Bounds on the pair-binding energy of a pentagonal pyramid in the attractive Hubbard model

The six sites have one orbital each, and the 10 bonds are 1–2–3–4–5–6, 1–5, 1–6, 2–6, 3–6 and 4–6. The Hamiltonian is H = −t Σ hᵢⱼ + Σ εᵢnᵢ + U Σ nᵢ↑nᵢ↓, where hᵢⱼ = Σσ (c†ᵢσ cⱼσ + h.c.) hops along a bond. Here t = 1 and U = −4, so energies are in units of t. The site energy εᵢ is 3 on site 6, and 0 elsewhere.

E(N) is the lowest energy of this finite lattice model with N electrons and any spin. We bound Δ = E(6) + E(4) − 2E(5).

Bounds are rounded outwards (lower ones down, upper ones up). Differences and percentages come from the printed numbers.

The one-electron levels are −2.854, −0.618 (twice), 1.618 (twice) and 3.854, so five free electrons leave an open shell, with three in the two orbitals at −0.618.

energy | N = 4 | N = 5 | N = 6 | second difference
free electrons | −6.944 | −7.562 | −8.180 | 0.000
least interaction energy | −8 | −8 | −12 | −4
best determinant found (upper bounds) | −11.015 | −12.389 | −15.150 | −1.387
numerical eigenvector (upper bounds) | −11.801 | −13.033 | −16.155 | −1.890

The numerical eigenvectors have spins 0, 1/2 and 0. To prove Δ < 0, a lower bound on E(5) must exceed the mean of its neighbours' upper bounds, −13.978. For each N we minimize ⟨H⟩ over moments for which ⟨A†B⟩ is a positive semidefinite matrix and ⟨A†(Σnᵢ − N)⟩ = 0, averaging over the 10 permutations of the sites that preserve H, and verify the dual solution in interval arithmetic. For N = 5 every multiplet has a member with total Sᶻ = ½, so that is fixed too. At odd N, operators that lead to an impossible sector are set to annihilate the state. Rung 0 draws A and B from 1, cᵢσ, nᵢ, nᵢ↑nᵢ↓, cᵢ↑cᵢ↓ and the spins Sᵢ, and each later rung adds a family, all together with adjoints, spin-rotated images and i ↔ j.

rung | added | most moments | seconds | E(4) ≥ | E(5) ≥ | E(6) ≥ | Δ ≥ | Δ ≤
0 | – | 39 | 0.1 | −14.945 | −15.563 | −20.181 | −9.060 | 3.170
1 | nᵢ↓cᵢ↑ on the 6 sites | 53 | 0.1 | −12.330 | −13.778 | −16.548 | −2.812 | −0.400
2 | c†ⱼ↓cᵢ↑cᵢ↓ on the 10 bonds | 122 | 0.2 | −12.286 | −13.626 | −16.469 | −2.689 | −0.704
3 | nᵢcⱼ↑ on the 10 bonds | 207 | 0.5 | −11.891 | −13.307 | −16.261 | −2.086 | −1.342
4 | c†ᵢσ cⱼσ′ and cᵢσ cⱼσ′ on the 10 bonds | 270 | 0.7 | −11.868 | −13.287 | −16.252 | −2.054 | −1.382
5 | c†ₖ↓cᵢ↑cᵢ↓ on the 5 pairs i, k two bonds apart | 311 | 0.9 | −11.854 | −13.222 | −16.203 | −1.991 | −1.512
6 | nᵢcₖ↑ on the 5 pairs i, k two bonds apart | 327 | 0.9 | −11.837 | −13.191 | −16.191 | −1.962 | −1.574
7 | Sᶻᵢcⱼ↑ + S⁻ᵢcⱼ↓ on the 10 bonds | 468 | 2.5 | −11.821 | −13.157 | −16.177 | −1.932 | −1.642
8 | the spin-½ parts of c†cc, one factor per site, on the 15 connected triples | 830 | 22 | −11.802 | −13.054 | −16.157 | −1.893 | −1.848

Rung 1 is the first to prove Δ < 0, so no chemical potential makes N = 5 the ground state. Moving one electron between two separate copies that hold 5 each lowers their total energy by 1.848 to 1.893. Rung 5 shows that the determinants' −1.387 is too high. The last brackets on the three energies are 0.001, 0.021 and 0.002 wide, which makes that on Δ 0.045 wide, or 2.4% of the trial states' |Δ|.

Rung 8 gives these bounds when it is told less about the sector. With only the mean number fixed, it admits an equal mixture of 4 and 6 electrons, so no list of operators could prove Δ < 0.

rung 8 with | E(4) ≥ | E(5) ≥ | E(6) ≥ | Δ ≥ | Δ ≤
no condition on Sᶻ | −11.802 | −13.756 | −16.157 | −1.893 | −0.444
only ⟨Σnᵢ⟩ = N | −11.802 | −14.003 | −16.157 | −1.893 | 0.050

These are some of the last rung's uncertified moments, with the symmetry-averaged trial states' in brackets.

moment | N = 4 | N = 5 | N = 6
⟨n₁⟩ | 0.768 (0.768) | 0.967 (0.967) | 1.170 (1.170)
⟨n₆⟩ | 0.161 (0.161) | 0.167 (0.166) | 0.149 (0.148)
Σ⟨nᵢ↑nᵢ↓⟩ | 1.462 (1.462) | 1.606 (1.592) | 2.329 (2.329)

Around other electron numbers, rung 8 gives:

N | E(N) ≥ | E(N) ≤ | Δ ≥ | trial Δ | Δ ≤
2 | −6.904 | −6.903 | – | – | –
3 | −8.367 | −8.366 | −1.974 | −1.972 | −1.970
4 | −11.802 | −11.801 | 2.181 | 2.203 | 2.205
5 | −13.054 | −13.033 | −1.893 | −1.890 | −1.848
6 | −16.157 | −16.155 | 2.764 | 2.791 | 2.795
7 | −16.492 | −16.486 | −1.893 | −1.890 | −1.878
8 | −18.708 | −18.707 | 2.156 | 2.163 | 2.165
9 | −18.766 | −18.765 | – | – | –